Is there a bond in the 12nσ state of NeH¹⁰⁺?

An electron in ℝ³ has H = −½Δ − 10/r_A − 1/r_B in atomic units, with A and B fixed R apart. In ξ = (r_A+r_B)/R and η = (r_B−r_A)/R, the level that becomes 12n in the united atom, 12nσ, has axial angular momentum m = 0, one node in ξ and 10 nodes in η. With its energy E(R), does W = E + 10/R have a well, or dip under its limit at infinite R?

Bounds are rounded outwards (lower ones down, upper ones up), with distances after "good to" rounded up. The percentage and the limit on t come from the printed numbers, and are rounded down.

The levels 2sσ, 3pσ, … differ only in η nodes and never cross. At large R the first 10 go to A's n = 2 to 11, so 12nσ ends at −25/72 on A, with n = 12 and parabolic numbers n₁ = 1, n₂ = 10. There W ≈ −25/72 + 9/R − 81/(5R²) − 6174/(25R³) (uncertified), which repels at long range through the charges 1 and 9 of the fragments.

With E = −2p²/R², 2r_Ar_B(H−E) is the sum of X = −∂(ξ²−1)∂ + p²(ξ²−1) − 11Rξ on ξ > 1 and Y = −∂(1−η²)∂ + p²(1−η²) − 9Rη on |η| < 1. X's second eigenvalue α and Y's eleventh β grow with p and cancel at the level, so 12nσ lies above a trial energy exactly when α + β > 0 there. On Laguerre and Legendre series, X and Y are diagonal plus a sum of squares. Dropping the squares beyond a cut gives exact floors under α and β, and zeroing the coefficients beyond it gives ceilings. At R = 27, cuts at N Laguerre and L Legendre terms give:
N | L | W ≥ | W ≤ | above −25/72?
3 | 14 | −1.029 | 0.027 | undecided
3 | 16 | −0.578 | −0.022 | undecided
4 | 18 | −0.414 | −0.060 | undecided
4 | 20 | −0.192 | −0.081 | yes
4 | 23 | −0.106 | −0.092 | yes
5 | 26 | −0.095 | −0.093 | yes

By the virial theorem the product RE falls as R grows, with slope −⟨−½Δ⟩. So a floor under E at R keeps W ≥ −25/72 inwards as far as (RE + 10)/(−25/72). From R = 100:
E(100) ≥ −0.36, so RW ≥ 100×(−0.36) + 10 = −26, good to 75.
E(75) ≥ −0.365, so RW ≥ 75×(−0.365) + 10 = −17.375, good to 51.
E(51) ≥ −0.376, so RW ≥ 51×(−0.376) + 10 = −9.176, good to 27.
E(27) ≥ −0.465, so RW ≥ 27×(−0.465) + 10 = −2.555, good to 8.
E(8) ≥ −0.432, so RW ≥ 8×(−0.432) + 10 = 6.544, which isn't negative.
These 5 steps (0.1 s) prove W ≥ −25/72 for all R ≤ 100. They exclude neither a well above −25/72 nor one beyond 100. The 9/R alone would allow steps of 9/(25/72) ≈ 25.9; the first is 25, and the shortest but the last 19.

At R = 27, E ≤ −0.4642 lies at least 0.116 under −25/72, which is at least 31.3% of the repulsion 10/27. Multiplying both charges by t and dividing R by t multiplies E by t² and the repulsion by t³, so 12nσ would dip under its limit for t < 0.313.